Closed-form bounds for a C₁₄H₁₄ non-Kekulé diradical with one hexagon in the Hubbard model

The molecule is C₁₄H₁₄, with the SMILES [CH2]C(=C)C(C=C)=Cc1cccc([CH2])c1. Its 14 carbons, numbered in that order, have one π orbital each, and the 14 bonds are 1–2–3, 4–5–6, 7–8–…–13, 2–4, 4–7, 8–14 and 12–14. The Hamiltonian is H = −t Σ hᵢⱼ + U Σ nᵢ↑nᵢ↓, where hᵢⱼ = Σσ (c†ᵢσ cⱼσ + h.c.) hops along a bond. Here t = 1 and U = 2, so energies are in units of t.

We bracket E₀, the lowest energy of this finite lattice model with 14 π electrons, from the bond graph and its spectrum. Working figures are rounded, while bounds come from interval arithmetic.

Bounds are rounded outwards (lower ones down, upper ones up), and working figures to the nearest. Gaps and percentages come from the printed bounds.

The graph is bipartite, with the seven atoms 1, 3, 4, 6, 8, 10 and 12 on one sublattice and seven on the other, so by Lieb's theorem the ground state has spin 0. Its adjacency matrix A has two zero eigenvalues, and the others are ±x, where y = x² solves y⁶ − 14y⁵ + 73y⁴ − 178y³ + 210y² − 107y + 14 = 0. So x = 2.2610, 2.0083, 1.4142, 1.1968, 1.1089 and 0.4390. Dropping the repulsion gives E₀ ≥ −2Σx ≥ −16.857.

Langer and Mattis's bound splits H − 7 by spin, into two copies of Tσ + 0.5Σsᵢ(nᵢσ − ½), where Tσ is one spin's hopping and sᵢ = 2nᵢ,−σ − 1 = ±1 is conserved. With s the diagonal matrix of those signs, each is at least −½tr√(A² + 0.25 − 0.5(As + sA)). Changing sign on one sublattice reverses only the last term, so by concavity it can be dropped:
E₀ ≥ 7 − tr√(A² + 0.25) ≈ 7 − 2(2.3156 + 2.0696 + 1.5000 + 1.2970 + 1.2164 + 0.6654) − 2×0.5 = −12.1280, and the certified bound is E₀ ≥ −12.129.

Counting closed walks avoids the eigenvalues. From tr A² = 28, Jensen's inequality gives E₀ ≥ 7 − 14√(2 + 0.25) ≥ −14.000. The graph has 14 bonds, 18 two-bond paths, 20 three-bond paths, four three-armed stars and one 6-cycle, so tr A⁴ = 2×14 + 4×18 = 100 and tr A⁶ = 2×14 + 12×18 + 6×20 + 12×4 + 12×1 = 424. The Gauss rule with these moments of y = x² has nodes at the roots of 77y² − 392y + 234, 0.6906 and 4.4003, with weights 9.0585 and 4.9415. It can only overestimate √(y + 0.25), whose fourth derivative is negative, so E₀ ≥ −12.442, which recovers 83% of the 1.871 that Jensen lost.

For upper bounds, let the two spins fill the negative levels of −A with opposite staggered potentials ±Δ. At Δ = 0.5, with ω = √(x² + Δ²), each eigenvalue ±x contributes −x²/ω to the hopping energy and Δ/ω to the total staggered moment.

x | eigenvalues | ω | x²/ω | Δ/ω
2.2610 | 2 | 2.3156 | 2.2077 | 0.2159
2.0083 | 2 | 2.0696 | 1.9488 | 0.2416
1.4142 | 2 | 1.5000 | 1.3333 | 0.3333
1.1968 | 2 | 1.2970 | 1.1043 | 0.3855
1.1089 | 2 | 1.2164 | 1.0109 | 0.4110
0.4390 | 2 | 0.6654 | 0.2896 | 0.7514
0.0000 | 2 | 0.5000 | 0.0000 | 1.0000

The hopping energy is −15.7892, and the moment per atom is m = 0.47696. Each atom's double occupancy is (1 − mᵢ²)/4, and uneven moments only lower the total, so this spin-density wave's repulsion is at most 7(1 − m²) ≈ 5.4076, and E₀ ≤ −10.381. A self-consistent unrestricted determinant reaches −10.563, with |n↑ − n↓| = 0.75 (13), 0.71 (1, 3), 0.48 (6), 0.43 (7), 0.39 (14), 0.34 (11), 0.33 (9), 0.31 (4, 5), 0.29 (2), 0.23 (10), 0.22 (12) and 0.20 (8) on the atoms in brackets.

A product of singlets puts the six-electron ground state on the hexagon {8, 9, 10, 11, 12, 14} (at most −5.4094) and the two-electron one on 2–3, 4–7 and 5–6 (1 − √5 = −1.2361 each), and leaves one electron on each of atoms 1 and 13. The other five bonds average to zero, so E₀ ≤ −9.117.

With the unrestricted determinant, −12.129 ≤ E₀ ≤ −10.563, a gap of 15% of that state's binding energy from separate atoms. The ground state is also a trial state at any other U′, with energy E₀ + (U′ − 2)D, where D = Σ⟨nᵢ↑nᵢ↓⟩. Langer and Mattis's bound is −16.857 at U′ = 0 and −7.671 at U′ = 5.5, so (−7.671 + 10.563)/3.5 ≤ D ≤ (−10.563 + 16.857)/2. The mean double occupancy D/14 therefore lies between 0.059 and 0.225.